A Delsarte–Yudin test of the axes through a cyclic code of length 11 and dimension 5 over GF(3) as a ground state of (1 − r²)⁴ on ℝP²¹

N = 243 undirected axes in ℝ²² act as classical particles. Two at an angle θ have the distance r = sin θ. The energy E sums (1 − r²)⁴ over all 29403 pairs, and E₀ is its minimum. The candidate is the axes through the sequences of length 11 over GF(3) that obey the linear recurrence with characteristic polynomial z⁵ + z⁴ + 2z³ + z² + 2, with each symbol replaced by a vertex of an equilateral triangle centred at 0 and the whole vector normalized.

Bounds are rounded outwards (lower ones down, upper ones up). Unlike other decimals, differences from a bound (also as percentages) use its printed value.

Words that differ in w places have the inner product 1 − (3/22)w. The code is linear, and listing it gives each word's partners as 132 at w = 6, 110 at w = 9. For axes these inner products are squared.

With t = cos²θ, a pair has f(t) = t⁴. The zonal polynomials of ℝP²¹ are P₁ = (22t − 1)/21, P₂ = (208t² − 48t + 1)/161, P₃ = (1456t³ − 728t² + 78t − 1)/805, … Decimals are calculated from unrounded values, and then rounded.
t | partners n | f | P₁ | P₂ | P₃
4/121 | 132 | 256/214358881 | −1/77 | −5263/2357201 | 0.0010379
25/484 | 110 | 7.1183×10⁻⁶ | 1/154 | −0.0057416 | 0.0015991
So E/N = ½ Σ n f = 0.00047033. The candidate's structure factors S_k = 1 + Σ n P_k are S₁ = 0, S₂ = 15795/214291, S₃ = 1.3129, so it's a 1-design. Any configuration's S_k are sums of squares, and for h = Σ c_k P_k,
2E/N = 243c₀ − h(1) + Σ n (f − h) + Σ_(k≥1) c_k S_k.
A bound needs h ≤ f and c₁, c₂, … ≥ 0.

Interpolating f at its own 4/121, 4/121, 25/484, 25/484 gives Newton coefficients 256/214358881, 256/1771561, 2193/234256, 41/242, and h = 0.00013518 + 0.0079396 P₁ + 0.057372 P₂ + (4715/50336) P₃. It proves E₀/N ≥ −0.06314, and misses the candidate by (c₂S₂ + c₃S₃)/2 ≈ 0.0636.

With S₁ = 0 the 242 partners have the mean t = 221/5324, so Jensen's inequality suggests a tangent nearby. At t = 1/24, f = 1/331776 and f′ = 1/3456, so the tangent is h = 5/1216512 + (7/25344) P₁. The slack f − h = (1/192)(t − 1/24)²(1 + 16t + 192t²) is nonnegative on [0, 1). Hence E₀/N ≥ (243c₀ − h(1))/2 = (243 × 5/1216512 − 31/110592)/2, and
0.000359 ≤ E₀/N ≤ 0.000471.

These bounds differ by 0.000112, which is 24% of the upper bound. Of the slack, 39.9% comes from t = 4/121 and 60.1% from t = 25/484.